Order of two Bloch levels at Γ in a square lattice with plane group p4gm

A particle in the infinite continuum has H = −∇² + V, with

V = −0.4 C₁ + 0.1 C₂ − 0.2 C₃ − 0.3 C₄
C₁ = cos x cos y
C₂ = cos 2x + cos 2y
C₃ = sin 2x sin y − sin x sin 2y
C₄ = cos 2x cos 2y

Lengths are in units of a/2π and energies of (2πħ/a)²/2m, for a square of side a. Reciprocal vectors G = (h, j) have integer entries, and |G|² = h² + j².

At Bloch vector k = (0, 0), sector A is even under (x, y) → (−y + π, −x + π), and odd under (−x + π, y + π). Sector B is even under (x + π, −y + π), and odd under (−x + π, y + π). Bound their lowest levels, E_A and E_B, and Δ = E_B − E_A.

Bounds are rounded outwards (lower ones down, upper ones up). Percentages, and bounds on Δ for this V, come from the printed numbers.

Term by term V ≥ −(0.4×1 + 0.1×2 + 0.2×2 + 0.3×1) = −1.3, and subdividing the cell proves V ≥ v = −0.576.

Sector A has symmetrized waves of kinetic energy 1, 2, 5, …, of which eight are needed.

function | kinetic energy t | mean square
f₁ = cos x − cos y | 1 | 1
f₂ = sin x sin y | 2 | 1/4
f₃ = cos 2x cos y − cos x cos 2y | 5 | 1/2
f₄ = sin 2x sin 2y | 8 | 1/4
f₅ = cos 3x − cos 3y | 9 | 1
f₆ = sin 3x sin y + sin x sin 3y | 10 | 1/2
f₇ = cos 3x cos 2y − cos 2x cos 3y | 13 | 1/2
f₈ = sin 3x sin 3y | 18 | 1/4

C₁f₁ = −(1/2) f₁ + (1/2) f₃
C₂f₁ = (1/2) f₁ − f₃ + (1/2) f₅
C₃f₁ = f₂ − f₄ + (1/2) f₆
C₄f₁ = −(1/2) f₃ + (1/2) f₇
Vf₁ = 0.25 f₁ − 0.2 f₂ − 0.15 f₃ + 0.2 f₄ + 0.05 f₅ − 0.1 f₆ − 0.15 f₇
C₁f₂ = (1/4) f₄
C₂f₂ = −f₂ + (1/2) f₆
C₃f₂ = (1/4) f₁ + (1/4) f₃ − (1/4) f₅ + (1/4) f₇
C₄f₂ = (1/4) f₂ − (1/4) f₆ + (1/4) f₈
Vf₂ = −0.05 f₁ − 0.175 f₂ − 0.05 f₃ − 0.1 f₄ + 0.05 f₅ + 0.125 f₆ − 0.05 f₇ − 0.075 f₈

So f₁ has energy θ = 1 + 0.25 = 1.25, and squared couplings (after normalization) w₂ = 0.2²/4 = 0.01, w₃ = 0.15²/2 = 0.01125, w₄ = 0.2²/4 = 0.01, w₅ = 0.05² = 0.0025, w₆ = 0.1²/2 = 0.005 and w₇ = 0.15²/2 = 0.01125. Orthogonal to f₁ and f₂, H ≥ t + v ≥ 5 − 0.576 = 4.424. So E = 1.2257 is a lower bound if the Schur complement of H − E on f₁ and f₂ is nonnegative. Each other function lowers that by at most the product of its couplings over t + v − E, which leaves [[a, b], [b, c]], with
a = 0.0243 − 0.01125/3.1983 − 0.01/6.1983 − 0.0025/7.1983 − 0.005/8.1983 − 0.01125/11.1983 ≥ 0.0172
c = 0.149825 − 0.00125/3.1983 − 0.0025/6.1983 − 0.0025/7.1983 − 0.0078125/8.1983 − 0.00125/11.1983 − (9/6400)/16.1983 ≥ 0.14753
|b| = |−0.05 − 0.00375/3.1983 + 0.005/6.1983 − 0.0025/7.1983 + 0.00625/8.1983 − 0.00375/11.1983| ≤ 0.05029
As a > 0 and ac ≥ b², E_A ≥ 1.2257. From above, f₁ + u f₂ has energy (1.25 − 0.1 u + 0.45625 u²)/(1 + 0.25 u²), and u = 0.34 gives E_A ≤ 1.2332.

Sector B starts at t = 1, 2, 4, …, of which 16 are needed.

function | t | mean square
g₁ = sin y | 1 | 1/2
g₂ = sin x cos y | 2 | 1/4
g₃ = sin 2x | 4 | 1/2
g₄ = cos 2x sin y | 5 | 1/4
g₅ = cos x sin 2y | 5 | 1/4
g₆ = sin 2x cos 2y | 8 | 1/4
g₇ = sin 3y | 9 | 1/2
g₈ = sin 3x cos y | 10 | 1/4
g₉ = sin x cos 3y | 10 | 1/4
g₁₀ = cos 3x sin 2y | 13 | 1/4
g₁₁ = cos 2x sin 3y | 13 | 1/4
g₁₂ = sin 4x | 16 | 1/2
g₁₃ = cos 4x sin y | 17 | 1/4
g₁₄ = sin 3x cos 3y | 18 | 1/4
g₁₅ = sin 4x cos 2y | 20 | 1/4
g₁₆ = cos 4x sin 3y | 25 | 1/4

C₁g₁ = (1/2) g₅
C₂g₁ = −(1/2) g₁ + g₄ + (1/2) g₇
C₃g₁ = −(1/2) g₂ + (1/2) g₃ − (1/2) g₆ + (1/2) g₉
C₄g₁ = −(1/2) g₄ + (1/2) g₁₁
Vg₁ = −0.05 g₁ + 0.1 g₂ − 0.1 g₃ + 0.25 g₄ − 0.2 g₅ + 0.1 g₆ + 0.05 g₇ − 0.1 g₉ − 0.15 g₁₁
C₁g₄ = (1/4) g₅ + (1/4) g₁₀
C₂g₄ = (1/2) g₁ − (1/2) g₄ + (1/2) g₁₁ + (1/2) g₁₃
C₃g₄ = (1/4) g₂ − (1/4) g₈ − (1/4) g₉ + (1/4) g₁₂ + (1/4) g₁₄ − (1/4) g₁₅
C₄g₄ = −(1/4) g₁ + (1/4) g₇ − (1/4) g₁₃ + (1/4) g₁₆
Vg₄ = 0.125 g₁ − 0.05 g₂ − 0.05 g₄ − 0.1 g₅ − 0.075 g₇ + 0.05 g₈ + 0.05 g₉ − 0.1 g₁₀ + 0.05 g₁₁ − 0.05 g₁₂ + 0.125 g₁₃ − 0.05 g₁₄ + 0.05 g₁₅ − 0.075 g₁₆

Here θ = 1 − 0.05 = 0.95, and w₂ = 0.1²/2 = 0.005, w₃ = 0.1² = 0.01, w₄ = 0.25²/2 = 0.03125, w₅ = 0.2²/2 = 0.02, w₆ = 0.1²/2 = 0.005, w₇ = 0.05² = 0.0025, w₉ = 0.1²/2 = 0.005 and w₁₁ = 0.15²/2 = 0.01125. Keeping g₁ and g₄, with E = 0.9195 below 2 − 0.576:
a = 0.0305 − 0.005/0.5045 − 0.01/2.5045 − 0.02/3.5045 − 0.005/6.5045 − 0.0025/7.5045 − 0.005/8.5045 − 0.01125/11.5045 ≥ 0.00822
c = 2.01525 − 0.00125/0.5045 − 0.005/3.5045 − 0.005625/7.5045 − 0.0025/8.5045 − 0.00625/11.5045 − 0.0025/14.5045 − 0.0078125/15.5045 − 0.00125/16.5045 − 0.00125/18.5045 − 0.0028125/23.5045 ≥ 2.00881
|b| = |0.125 + 0.0025/0.5045 − 0.01/3.5045 + 0.00375/7.5045 + 0.0025/8.5045 + 0.00375/11.5045| ≤ 0.12823
As a > 0 and ac ≥ b², E_B ≥ 0.9195. From above, g₁ + u g₄ has energy (0.95 + 0.25 u + 2.475 u²)/(1 + 0.5 u²), and u = −0.062 gives E_B ≤ 0.9423.

So far −0.3137 ≤ Δ ≤ −0.2834, which already puts B lower. Now let P project on a sector's n functions of least kinetic energy, listed above or not. Ritz's upper bound ignores the rest. Schur's lower bound keeps the couplings to them, but lowers V to −0.576 among them. Aronszajn's lowers W = V + 0.576 ≥ 0 to WP(PWP)⁻¹PW, and also bounds the second level, which Temple's inequality needs.

sector | n | Ritz (upper) | Schur | Aronszajn | Temple | (upper − best lower)/splitting | time
A | 1 | 1.250 | 1.198 | 1.201 | 1.030 | 16% | 4 ms
A | 3 | 1.2297 | 1.2264 | 1.2264 | 1.1844 | 1.1% | 4 ms
A | 7 | 1.2266899 | 1.2266834 | 1.2266834 | 1.2265040 | 0.0022% | 2 ms
A | 16 | 1.22668361 | 1.22668359 | 1.22668359 | 1.22668251 | 6.7×10⁻⁶% | 4 ms
B | 1 | 0.950 | 0.918 | 0.920 | 0.767 | 10% | 3 ms
B | 3 | 0.943 | 0.925 | 0.926 | 0.875 | 5.7% | 3 ms
B | 7 | 0.9296 | 0.9277 | 0.9277 | 0.9136 | 0.64% | 3 ms
B | 17 | 0.92784781 | 0.92784685 | 0.92784685 | 0.92782705 | 0.00032% | 4 ms

Hence −0.29883676 ≤ Δ ≤ −0.29883578, and B is lower. Among all the levels at this k (uncertified), E_A is band 5 and E_B is shared by bands 3 and 4.

First-order perturbation theory gives Δ = −0.3. Second order gives 1.25 − 0.01/1 − 0.01125/4 − 0.01/7 − 0.0025/8 − 0.005/9 − 0.01125/12 ≈ 1.23395 for A, which is provably too high, by about 2.4% of |Δ|. For B it gives 0.95 − 0.005/1 − 0.01/3 − 0.05125/4 − 0.005/7 − 0.0025/8 − 0.005/9 − 0.01125/12 ≈ 0.92633, which is provably too low, by about 0.51% of |Δ|.

By Hellmann–Feynman, ⟨C⟩ is a level's slope in that term's amplitude. The means in the converged states are uncertified, and the last column is proved.

term | mean in f₁ | in state A | in g₁ | in state B | Δ without the term
C₁ | −1/2 | −0.47 | 0 | 0.02 | [−0.103, −0.102]
C₂ | 1/2 | 0.41 | −1/2 | −0.57 | [−0.201, −0.200]
C₃ | 0 | 0.19 | 0 | 0.08 | [−0.310, −0.309]
C₄ | 0 | −0.01 | 0 | 0.04 | [−0.286, −0.285]